Casimir bounds for Ni₄ as a butterfly

All 4 sites are Ni²⁺ (s = 1). H = Σ J Sᵢ·Sⱼ over 5 bonds (model values, cm⁻¹):
J = 20 on 1–3, 1–4, 2–3, 2–4
J = 12 on 1–2
Bound E₀, the lowest of its 81 energies, by splitting H into solvable pieces.

Bounds are rounded outwards (lower ones down, upper ones up). Gaps come from the printed bounds.

If H is a sum of pieces, E₀ is at least the sum of their lowest eigenvalues. S(A) sums the spins on the sites A, so S(A)² = Σ s(s+1) + 2Σ Sᵢ·Sⱼ. Two such spins of sizes a and b, coupled to c (written a ⊗ b → c), have S(A)·S(B) = [c(c+1) − a(a+1) − b(b+1)]/2. Images are under the 4 symmetries generated by (3 4) and (1 2).

Minimizing each bond, E₀ ≥ −12×1×(1 + 1) − 4×20×1×(1 + 1) = −184. That would need S₁·S(2,3,4) = −3×2 = −6, below its minimum −4.

A star is a site with some of its neighbours. A linear program shares the couplings among stars:
  6 S₁·S(2,3,4) ≥ −6×1×(3 + 1) = −24; likewise S₂·S(1,3,4)
  14 S₁·S(3,4) ≥ −14×1×(2 + 1) = −42; likewise S₂·S(3,4)
Pairs in several pieces get their full J: 2×6 = 12 on 1–2; 14 + 6 = 20 on 1–3 (and pairs equivalent by symmetry). So E₀ ≥ −2×24 − 2×42 = −132. No weights do better: ⟨Sᵢ·Sⱼ⟩ = −1 on 1–2; −1.5 on 1–3, 1–4, 2–3, 2–4 obeys all such inequalities at this energy. But it makes S(1,2,3)² = 6 + 2×(−1 − 2×1.5) = −2, below its minimum 0.

Adding triangles:
  3 S(1,2,3)² ≥ 0; likewise S(1,2,4)²
  14 S₃·S(1,2) ≥ −14×1×(2 + 1) = −42; likewise S₄·S(1,2)
Pairs in several pieces get their full J: 2×6 = 12 on 1–2; 14 + 6 = 20 on 1–3 (and pairs equivalent by symmetry). Subtract the squares' s(s+1) terms, 18×2 = 36. So E₀ ≥ −2×42 − 36 = −120. Bicliques such as S(1,2)·S(3,4) gain nothing.

S(A)², S(B)² and S(A)·S(B) commute, so mixed pieces are solvable too, bonded or not:
  20 S₃·S(1,2) + 3 S(1,2)² is least at 1 ⊗ 2 → 1: 20×(−3) + 3×6 = −42 [2 images]
Pairs in several pieces get their full J: 2×6 = 12 on 1–2 (and pairs equivalent by symmetry). Subtract the squares' s(s+1) terms, 12×2 = 24. So E₀ ≥ −2×42 − 24 = −108.

Any state's mean energy bounds E₀ from above. A collinear state with 3, 4 down frustrates 1–2 and gives −4×20 + 12 = −68. In a coupled state Sᵢ acts as gᵢS(A) (projection theorem), with g = 1 at first. Joining A to B adds the energy K times the product S(A)·S(B), where K = Σ J gᵢgⱼ over the bonds between them:
  Align S(1,2) to 2: g = 1/2, inner bonds 12×1 = 12.
  Align S(3,4) to 2: g = 1/2.
  S(1,2) with S(3,4), 2 ⊗ 2 → 0: product (0 − 6 − 6)/2 = −6, K = 4×20×(1/2)×(1/2) = 20, energy −120.
So E₀ ≤ 12 − 120 = −108, with S = 0.

method | certified E₀ | relative gap to −108.00
5 bonds | ≥ −184.00 | 70%
+ 10 stars | ≥ −132.00 | 22%
+ 2 triangles | ≥ −120.00 | 11%
+ 1 biclique | ≥ −120.00 | 11%
2 pieces as above | ≥ −108.00 | 0
SDP, ⟨O†O⟩ ≥ 0 for O linear in the spins (3 moments, <0.1 s) | ≥ −136.01 | 26%
SDP, O quadratic (12 moments, <0.1 s) | ≥ −108.0001 | <0.001%
collinear | ≤ −68.00 | 37%
coupled | ≤ −108.00 | 0

The bounds meet: E₀ = −108 cm⁻¹ exactly, and the coupled state minimizes every piece of the last split at once.